Anisotropic chiral Rabi model with a Stark term and a cross-Kerr term: lowest level of a sector

A doublet (σz = ±1, σ₊ = σ₋† = |↑⟩⟨↓|) couples to untruncated oscillators a and b. In units of a's quantum,
H = a†a + 2b†b + 2.5σz − 0.25σz a†a + 0.1a†a b†b + 0.8(aσ₊ + a†σ₋) + 0.6(b†σ₊ + bσ₋).
Enclose the lowest energy E among the states that H connects to |1,0,↑⟩ (one quantum in a, none in b).

Bounds are rounded outwards (lower ones down, upper ones up). Gaps, misses and percentage errors come from the printed numbers.

bσ₋ annihilates |1,0,↑⟩, and a†σ₋ and b†σ₊ alternately generate |1,0,↑⟩, |2,0,↓⟩, |2,1,↑⟩, |3,1,↓⟩, |3,2,↑⟩, …. In this chain d(n) = ⟨n|H|n⟩ and β(n) = ⟨n−1|H|n⟩², counting sites from 0.
|j+1,j,↑⟩: d(2j) = (j+1) + 2j + 2.5 − 0.25(j+1) + 0.1j(j+1) = 0.1j² + 2.85j + 3.25, β(2j) = 0.36j.
|j+2,j,↓⟩: d(2j+1) = (j+2) + 2j − 2.5 + 0.25(j+2) + 0.1j(j+2) = 0.1j² + 3.45j, β(2j+1) = 0.64(j+2).
Thus d = 3.25, 0, 6.2, 3.55, 9.35, 7.3, 12.7, 11.25, … and β = 0, 1.28, 0.36, 1.92, 0.72, 2.56, 1.08, 3.2, ….

For any weight q > 0, a link can lower the energy by at most qψ(n)² + (β/q)ψ(n−1)², by a completed square. So H ≥ diag R, with R(n) = d(n) − q(n) − β(n+1)/q(n+1) and q(0) = 0. The weights q(2j) = 3.2j and q(2j+1) = 0.2(j+2) give
R(2j) = 0.1j² + 2.85j + 3.25 − 3.2j − 3.2 = 0.1j² − 0.35j + 0.05,
R(2j+1) = 0.1j² + 3.45j − 0.2(j+2) − 0.1125 = 0.1j² + 3.25j − 0.5125.
So R = 0.05, −0.5125, −0.2, 2.8375, −0.25, … and E ≥ R(1) = −0.5125.

Now keep sites 0 to 3 exact. For the tail, q(2j) = 3.2j and q(2j+1) = 1.25(j+2) give
R(2j) = 0.1j² + 2.85j + 3.25 − 3.2j − 0.512 = 0.1j² − 0.35j + 2.738,
R(2j+1) = 0.1j² + 3.45j − 1.25(j+2) − 0.1125 = 0.1j² + 2.2j − 2.6125.
Beyond site 3, R(n) ≥ R(5) = 2.1875 ≥ x = −0.409, so there the pivots of H − x, eliminated inwards by p(n) = d(n) − x − β(n+1)/p(n+1), are at least q(n). From q(4) = 6.4, rounding down:
p(3): 3.959 − 0.72/6.4 → 3.846
p(2): 6.609 − 1.92/3.846 → 6.109
p(1): 0.409 − 0.36/6.109 → 0.35
p(0): 3.659 − 1.28/0.35 → 0.001
All are positive, so E ≥ −0.409. The state ψ = (6, −20, 2, −1) has Σψ² = 441 and Σdψ² = 117 + 24.8 + 3.55 = 145.35, and the links subtract 2(120√1.28 + 40√0.36 + 2√1.92) ≥ 325.07, so ⟨H⟩ ≤ (145.35 − 325.07)/441 ≤ −0.407.

The coupling lowers the level by S = d(1) − E ≈ 0.409. Each row is a separate certificate, whose pivots keep more digits than the worked ones.
last site kept | lower (pivots) | upper (chain cut there) | gap/S | time
1 | −0.46 | −0.35 | 0.27 | 3 ms
2 | −0.4089 | −0.4047 | 0.010 | 4 ms
3 | −0.40877 | −0.40864 | 3.2e-4 | 3 ms
4 | −0.4087296 | −0.4087249 | 1.1e-5 | 5 ms
5 | −0.408727924 | −0.408727878 | 1.1e-7 | 4 ms

The bound −0.5125 misses by 25% of S, of which 53% is ⟨R⟩ − R(1) and 47% the dropped squares. Uncertified, ⟨a†a⟩ ≈ 1.91, ⟨b†b⟩ ≈ 0.00983 and ⟨σz⟩ ≈ −0.810.

Second-order perturbation theory about site 1 gives 0 − 1.28/3.25 − 0.36/6.2 ≈ −0.452, which is too low by 11% of S.

With the couplings scaled by λ, new round weights, and the miss and S taken from each row's upper bound:
λ | bound from the least R | E | its miss/S
0.25 | −0.03250 | [−0.02804, −0.02803] | 16%
0.5 | −0.1300 | [−0.1099, −0.1098] | 18%
1.5 | −1.070 | [−0.839, −0.838] | 28%
2 | −1.700 | [−1.357, −1.356] | 25%
3 | −3.080 | [−2.563, −2.562] | 20%